The mixture A₂B in a two-dimensional trap, with Coulomb forces

Two bosons A of mass 1 and one particle B of mass 6 move in ℝ², each with p²/2m + ½mx² (ħ = ω = 1). A pair at distance r has V = 2.25/r for AA and V = 0.75/r for AB. E is the ground-state energy.

Bounds, including those on the pairs' levels, are rounded outwards (lower ones down, upper ones up). The gap and its percentage come from the printed numbers.

The total mass is 2 + 6 = 8. Post's identity makes H − 1 a sum of pair terms ½wp² + ½kr² + V, with k = mm′/8 and w = (m + m′)²/(8mm′). Bazley's projection certifies their levels.
pair | number | k | w | √(wk) | first order | level ≥
AA | 1 | 1/8 | 1/2 | 0.2500 | 0.2500 + 2.8200 | 1.5019
AB | 2 | 3/4 | 49/48 | 0.8750 | 0.8750 + 1.2307 | 1.8345
So E ≥ 1 + 1.5019 + 2 × 1.8345 = 6.1709.

The internal kinetic energy of A₂ can be reshared, since any normalized mix of pᵢ − P/N, pⱼ − P′/N′ and two species' relative momentum is conjugate to r, with P and P′ their total momenta. A share s from N bosons of total mass M gives like pairs w = 4s/M, and n unlike pairs √w = Σ√(s(N − 1)²/Mn) + √((M + M′)²/8MM′n). A gives 0.29 (was 1/4) to AA and 0.71 (was 3/4) to AB (0.34 s to optimize).
pair | w, rounded down | √(wk) | first order | level ≥
AA | 0.29 × 2 ≥ 0.58000 | 0.2693 | 0.2693 + 2.7172 | 1.5182
AB | [√(0.71 × 1/4) + √(1/3)]² ≥ 0.99731 | 0.8649 | 0.8649 + 1.2379 | 1.8268
Now E ≥ 1 + 1.5182 + 2 × 1.8268 = 6.1718.

From above take exp(−½Σar²), with a = −0.11 for AA and 0.55 for AB. A pair has ⟨r²⟩ = R and ⟨1/r⟩ = √(π/R), where R is its resistance in a network of conductances a. Modes within A have stiffness −2 × 0.11 + 1 × 0.55 = 0.33. Energies are rounded up.
pair | R | (1/2)a(1/m + 1/m′) | (1/2)kR | ⟨V⟩ | all such pairs
AA | 2/0.33 ≈ 6.0606 | −0.1100 | 0.3788 | 1.6200 | 1.8888
AB | (1/2)/0.33 + 1/1.100 ≈ 2.4242 | 0.3209 | 0.9091 | 0.8538 | 4.1676
With the centre of mass, E ≤ 7.0564.

So 6.1718 ≤ E ≤ 7.0564. The gap 0.8846 is 27% of the trial state's Σ|⟨V⟩| = 3.33, and resharing gained little. Gaussians of the unrounded widths overshoot the reshared levels by totals of 0.5284 for AA and 0.2836 for AB, leaving 0.0726 for the trial state's extra kinetic energy and rounding.

Scaling every V gives:
V for AB | A's share to AB | Post | reshared | upper
0.15/r | 0.79 | 3.859 | 3.861 | 3.983
3/r | 0.74 | 11.616 | 11.616 | 14.887